Borromean windows of ABCD and its parts, in two-Yukawa wells

Particles move in the three-dimensional continuum at zero total momentum, with H = Σkᵢpᵢ² + gΣxᵢⱼ v(rᵢⱼ), p = −i∇ and v(r) = exp(−2r)/r − exp(−r)/r. Here k = ħ²/2m is 1/5 for A, 1/5 for B, 1 for C and 1 for D, and x is 1 for AB, 2.5 for AC, 2.5 for AD, 1.5 for BC, 2.4 for BD and 5 for CD. For ABC, ABD, ACD, BCD and ABCD, numbered as written, bound the critical g above which H has negative spectrum. Which can be bound while none of their parts is?

Bounds are rounded outwards (lower ones down, upper ones up), which can only narrow a proved window. The table's ratios come from the printed bounds, and are also rounded outwards.

Counting nodes at zero energy shows that p² + gv first binds at g₀ ∈ [2.9232, 2.9233]. So a pair binds at g₀(kᵢ + kⱼ)/x, which is in [1.169, 1.170] for AB, [1.403, 1.404] for AC, [1.403, 1.404] for AD, [2.338, 2.339] for BC, [1.461, 1.462] for BD and [1.169, 1.170] for CD.
If the kinetic energy T is at least Σaᵢⱼpᵢⱼ², with each pᵢⱼ conjugate to rᵢⱼ, then H ≥ 0 for g ≤ g₀ min(a/x). The naive shares (kᵢ + kⱼ)/(number of bodies − 1) drop each pair's overall motion, and Hall and Post's (kᵢ + kⱼ)(mᵢ + mⱼ)/Σm do not. Better still, take a simplex with squared edges Dᵢⱼ, put (Dⱼₗ − Dᵢₗ)/2Dᵢⱼ of each spectator's pₗ into pᵢⱼ, match T whenever pᵢ = −pⱼ and the rest vanish, and tune D until a is nearly proportional to x. Shares and their equations are exact rationals, used unrounded, and decimals of a/x are rounded down. In the other direction, a trial state has negative energy above g = ⟨T⟩/⟨−Σxv⟩.

ABC. For AB, AC and BC, the naive a/x = (1/5, 6/25, 2/5) gives 0.584, and Hall and Post's (4/11, 0.2618, 0.4363) gives 0.765. Edges D₁₂ = 27, D₁₃ = 60 and D₂₃ = 65 give p₁₂ = (p₁ − p₂)/2 + (5/54)p₃, p₁₃ = (p₁ − p₃)/2 + (19/60)p₂ and p₂₃ = (p₂ − p₃)/2 + (33/130)p₁. Matching needs
a₁₂ + 0.0336 a₁₃ + 0.0606 a₂₃ ≈ 0.4
0.1660 a₁₂ + a₁₃ + 0.5683 a₂₃ ≈ 1.2
0.3512 a₁₂ + 0.6669 a₁₃ + a₂₃ ≈ 1.2
so T ≈ 0.3403 p₁₂² + 0.8527 p₁₃² + 0.5118 p₂₃². Now a/x ≥ (0.3403, 0.3410, 0.3412), and nothing binds up to 0.994. A Gaussian with ⟨r²⟩ ≈ (5.45, 9.64, 10.8) has ⟨T⟩ ≤ 0.4476 and ⟨Σxv⟩ ≤ −0.2910, so its energy is negative from g = 1.539.

ABD. For AB, AD and BD, the naive a/x = (1/5, 6/25, 1/4) gives 0.584, and Hall and Post's (4/11, 0.2618, 3/11) gives 0.765. Edges D₁₂ = 47, D₁₃ = 88 and D₂₃ = 89 give p₁₂ = (p₁ − p₂)/2 + (1/94)p₃, p₁₃ = (p₁ − p₃)/2 + (21/88)p₂ and p₂₃ = (p₂ − p₃)/2 + (41/178)p₁. Matching needs
a₁₂ + 0.0683 a₁₃ + 0.0727 a₂₃ ≈ 0.4
0.2395 a₁₂ + a₁₃ + 0.5334 a₂₃ ≈ 1.2
0.2608 a₁₂ + 0.5456 a₁₃ + a₂₃ ≈ 1.2
so T ≈ 0.2970 p₁₂² + 0.7477 p₁₃² + 0.7146 p₂₃². Now a/x ≥ (0.2969, 0.2990, 0.2977), and nothing binds up to 0.867. A Gaussian with ⟨r²⟩ ≈ (5.59, 9.40, 9.52) has ⟨T⟩ ≤ 0.4680 and ⟨Σxv⟩ ≤ −0.3499, so its energy is negative from g = 1.338.

ACD. For AC, AD and CD, the naive a/x = (6/25, 6/25, 1/5) gives 0.584, and Hall and Post's (0.4114, 0.4114, 4/35) gives only 0.334. Edges D₁₂ = 18, D₁₃ = 18 and D₂₃ = 22 give p₁₂ = (p₁ − p₂)/2 + (1/9)p₃, p₁₃ = (p₁ − p₃)/2 + (1/9)p₂ and p₂₃ = (p₂ − p₃)/2. Matching needs
a₁₂ + 0.1512 a₁₃ + (1/4) a₂₃ ≈ 1.2
0.1512 a₁₂ + a₁₃ + (1/4) a₂₃ ≈ 1.2
0.3735 a₁₂ + 0.3735 a₁₃ + a₂₃ ≈ 2
so T ≈ 0.72576 p₁₂² + 0.72576 p₁₃² + 1.458 p₂₃². Now a/x ≥ (0.2903, 0.2903, 0.2915), and nothing binds up to 0.848. A Gaussian with ⟨r²⟩ ≈ (7.61, 7.61, 9.12) has ⟨T⟩ ≤ 0.7892 and ⟨Σxv⟩ ≤ −0.6085, so its energy is negative from g = 1.297.

BCD. For BC, BD and CD, the naive a/x = (2/5, 1/4, 1/5) gives 0.584, and Hall and Post's (24/35, 3/7, 4/35) gives only 0.334. Edges D₁₂ = 60, D₁₃ = 53 and D₂₃ = 61 give p₁₂ = (p₁ − p₂)/2 + (1/15)p₃, p₁₃ = (p₁ − p₃)/2 + (1/106)p₂ and p₂₃ = (p₂ − p₃)/2 − (7/122)p₁. Matching needs
a₁₂ + 0.2407 a₁₃ + 0.3107 a₂₃ ≈ 1.2
0.1878 a₁₂ + a₁₃ + 0.1959 a₂₃ ≈ 1.2
0.3211 a₁₂ + 0.2595 a₁₃ + a₂₃ ≈ 2
so T ≈ 0.5032 p₁₂² + 0.7853 p₁₃² + 1.635 p₂₃². Now a/x ≥ (0.3354, 0.3271, 0.3269), and nothing binds up to 0.955. A Gaussian with ⟨r²⟩ ≈ (8.55, 7.61, 8.54) has ⟨T⟩ ≤ 0.7954 and ⟨Σxv⟩ ≤ −0.5436, so its energy is negative from g = 1.464.

ABCD. For AB, AC, AD, BC, BD and CD, the naive a/x = (2/15, 4/25, 4/25, 4/15, 1/6, 2/15) gives 0.389, and Hall and Post's (1/3, 6/25, 6/25, 2/5, 1/4, 1/15) gives only 0.194. Edges D₁₂ = 58, D₁₃ = 103, D₁₄ = 94, D₂₃ = 111, D₂₄ = 98 and D₃₄ = 130 give p₁₂ = (p₁ − p₂)/2 + (2/29)p₃ + (1/29)p₄, p₁₃ = (p₁ − p₃)/2 + (53/206)p₂ + (18/103)p₄, p₁₄ = (p₁ − p₄)/2 + (10/47)p₂ + (27/188)p₃, p₂₃ = (p₂ − p₃)/2 + (15/74)p₁ + (16/111)p₄, p₂₄ = (p₂ − p₄)/2 + (9/49)p₁ + (19/196)p₃ and p₃₄ = (p₃ − p₄)/2 − (9/260)p₁ − (1/20)p₂. Matching needs
a₁₂ + 0.0589 a₁₃ + 0.0825 a₁₄ + 0.0884 a₂₃ + 0.1001 a₂₄ + 0.00024 a₃₄ ≈ 0.4
0.1858 a₁₂ + a₁₃ + 0.1270 a₁₄ + 0.4938 a₂₃ + 0.0075 a₂₄ + 0.2858 a₃₄ ≈ 1.2
0.2167 a₁₂ + 0.1058 a₁₃ + a₁₄ + 0.0034 a₂₃ + 0.4674 a₂₄ + 0.2166 a₃₄ ≈ 1.2
0.3237 a₁₂ + 0.5735 a₁₃ + 0.0048 a₁₄ + a₂₃ + 0.1625 a₂₄ + 0.3025 a₃₄ ≈ 1.2
0.2857 a₁₂ + 0.0068 a₁₃ + 0.5080 a₁₄ + 0.1266 a₂₃ + a₂₄ + 0.2025 a₃₄ ≈ 1.2
0.0012 a₁₂ + 0.4553 a₁₃ + 0.4142 a₁₄ + 0.4149 a₂₃ + 0.3563 a₂₄ + a₃₄ ≈ 2
so T ≈ 0.2311 p₁₂² + 0.5759 p₁₃² + 0.5768 p₁₄² + 0.3525 p₂₃² + 0.5589 p₂₄² + 1.153 p₃₄². Now a/x ≥ (0.2311, 0.2303, 0.2307, 0.2350, 0.2328, 0.2306), and nothing binds up to 0.673. A Gaussian with ⟨r²⟩ ≈ (5.15, 8.26, 7.72, 9.03, 8.14, 10.2) has ⟨T⟩ ≤ 0.9233 and ⟨Σxv⟩ ≤ −0.8909, so its energy is negative from g = 1.037.

Sums of correlated Gaussians (their number and time in brackets) give upper bounds. A cluster also has negative spectrum once any part of it does, which gives the better upper bound 1.170 for ABC (from AB). The last column is the critical g relative to the g at which one of the cluster's pairs first binds, so it is at most 1.
cluster | critical g ≥ | ≤, small basis | ≤, large basis | ratio
ABC | 0.994 | 1.201 (8, 0.1 s) | 1.173 (32, 0.7 s) | [0.849, 1.000]
ABD | 0.867 | 1.064 (8, 0.1 s) | 1.047 (32, 0.6 s) | [0.741, 0.896]
ACD | 0.848 | 1.041 (8, 0.08 s) | 1.022 (32, 0.6 s) | [0.724, 0.875]
BCD | 0.955 | 1.154 (8, 0.08 s) | 1.133 (32, 0.8 s) | [0.816, 0.970]
ABCD | 0.673 | 0.882 (10, 0.2 s) | 0.866 (48, 4.2 s) | [0.575, 0.741]
For ABC no window below the pair's 1.169 is proved. ABD is bound with no bound part for 1.047 < g ≤ 1.169. ACD is bound with no bound part for 1.022 < g ≤ 1.169. BCD is bound with no bound part for 1.133 < g ≤ 1.169. ABCD has negative spectrum before any pair does, but ACD is only excluded up to 0.848, so which of them binds first is undecided.